A ground-state bootstrap for a spin-½ chain with XX, XZ and YY terms

Each site n ∈ ℤ has a spin ½, with Pauli matrices Xₙ, Yₙ, Zₙ, and

H = Σₙ [−XₙXₙ₊₁ + 0.5 XₙZₙ₊₁ + 0.25 YₙYₙ₊₁].

Without a trial state, bound ⟨YₙYₙ₊₁⟩ and the energy per site, e, in every translation-invariant ground state.

Bounds are rounded outwards (lower ones down, upper ones up). Widths and percentages come from the printed bounds.

A ground state is stationary and no local operator A can lower its energy, so ⟨[H, A]⟩ = 0 and ⟨A†[H, A]⟩ ≥ 0. Here

[H, Xₙ] = 2i(0.5Xₙ₋₁Yₙ − 0.25Yₙ₋₁Zₙ − 0.25ZₙYₙ₊₁),
[H, Yₙ] = 2i(−0.5Xₙ₋₁Xₙ − Xₙ₋₁Zₙ − ZₙXₙ₊₁ + 0.5ZₙZₙ₊₁),
[H, Zₙ] = 2i(Xₙ₋₁Yₙ + 0.25Yₙ₋₁Xₙ + 0.25XₙYₙ₊₁ + YₙXₙ₊₁ − 0.5YₙZₙ₊₁).

A semidefinite program over locally translation-invariant density matrices on three spins gives only ⟨YₙYₙ₊₁⟩ ≥ −1. Each line adds one equation, or the real part of one inequality, rescaled and with its strings translated to the origin. It was picked for its gain and brevity, from up to 12 violated ones tried at that step. Its value at the previous optimum and the program's new bound follow. Any last steps that gained almost nothing are left out.
- A = 2Y₁ − Y₂ + 2iZ₁X₂: ⟨18X₁X₂ − 5X₁Z₂ + 2Y₁Y₂ + 2Z₁X₂ + 4Z₁Z₂ − 8X₁X₃⟩ ≥ 8 (was −2.00), and now ⟨YₙYₙ₊₁⟩ ≥ −0.885.
- A = 2Y₁ − iX₁X₂ + 2iZ₁X₂: ⟨30X₁X₂ − 6X₁Z₂ − Y₁Y₂ + 4Z₁X₂ + 2Z₁Z₂ − 12X₁X₃⟩ ≥ 16 (was 15.03), and now ⟨YₙYₙ₊₁⟩ ≥ −0.863.

Starting afresh from ⟨YₙYₙ₊₁⟩ ≤ 1:
- A = 2Z₁ + Z₂ − 2iY₁X₂: ⟨38X₁X₂ − 9X₁Z₂ − 17Y₁Y₂ − 12Z₁Z₂ − 16X₁X₃ − 2Y₁Y₃⟩ ≥ 18 (was −19.00), and now ⟨YₙYₙ₊₁⟩ ≤ 0.611.
- A = 2X₁ + 2X₂ + iZ₁Y₂: ⟨2X₁X₂ − 9X₁Z₂ − 9Y₁Y₂ + 4Z₁Z₂ − 2Y₁Y₃⟩ ≥ 2 (was −6.35), and now ⟨YₙYₙ₊₁⟩ ≤ 0.304.
- A = 2X₁ − Z₁ + iY₁X₂: ⟨6X₁X₂ − 6Y₁Y₂ + 4Z₁X₂ − 3Z₁Z₂⟩ ≥ 4 (was 1.63), and now ⟨YₙYₙ₊₁⟩ ≤ 0.180.
- A = Y₁: ⟨X₁X₂ + 2X₁Z₂ + 2Z₁X₂ − Z₁Z₂⟩ = 0 (was 0.25), and now ⟨YₙYₙ₊₁⟩ ≤ 0.136.

Starting afresh from e ≤ 1.103:
- A = Y₁ + iZ₁X₂: ⟨8X₁X₂ − 2X₁Z₂ − Y₁Y₂ − 4X₁X₃⟩ ≥ 4 (was −11.50), and now e ≤ 0.001.
- A = Z₁ + 2iY₁Z₂ + 2iZ₁Y₂: ⟨34X₁X₂ − 21X₁Z₂ − 9Y₁Y₂ + 2Z₁X₂ + 2Z₁Z₂ + 32X₁X₃⟩ ≥ 4 (was −32.00), and now e ≤ −0.364.
- A = 2X₂ − iX₁Y₂: ⟨4X₁X₂ − 7X₁Z₂ − 5Y₁Y₂ − 2Z₁X₂⟩ ≥ 4 (was 0.49), and now e ≤ −0.394.

The state may be averaged over complex conjugation and over the Pauli strings that commute with H, which settles many equations. With the remaining ones that fit the window (for single strings A within it), and the inequalities of all A on k adjacent spins, the bounds are as follows. Widths are those of e, relative to the estimate |e| ≈ 1.0677 from the trial state below.

spins | k | equations | ⟨YₙYₙ₊₁⟩ | e | width / |e| | time
3 | 2 | 1 | −0.771 to −0.046 | −1.077 to −0.585 | 46% | 0.08 s
4 | 3 | 14 | −0.583 to −0.082 | −1.077 to −0.879 | 19% | 0.3 s
5 | 3 | 40 | −0.425 to −0.088 | −1.0685 to −0.894 | 16% | 0.7 s
6 | 3 | 200 | −0.423 to −0.088 | −1.06850 to −0.927 | 13% | 12 s

A matrix-product state of bond dimension 16 has ⟨YₙYₙ₊₁⟩ = −0.0914 and proves e ≤ −1.0677. On six spins:

conditions | ⟨YₙYₙ₊₁⟩
equations only | −0.561 to 0.764
equations, k = 1 | −0.561 to 0.334
equations, k = 2 | −0.544 to −0.063
equations, k = 3 | −0.423 to −0.088
e ≤ −1.0677 only | −0.136 to −0.072
equations, k = 3, e ≤ −1.0677 | −0.106 to −0.090

The interval from commutators, of width 0.335, is 5.2 times wider than the one from the trial energy, of width 0.064. On six spins positivity alone gives e ≥ −1.06850, and commutators add nothing to these digits. Without a trial state, the best bounds are −0.423 ≤ ⟨YₙYₙ₊₁⟩ ≤ −0.088 and −1.06850 ≤ e ≤ −0.927. They come from the first table's row for six spins. The programs' certificates are not printed.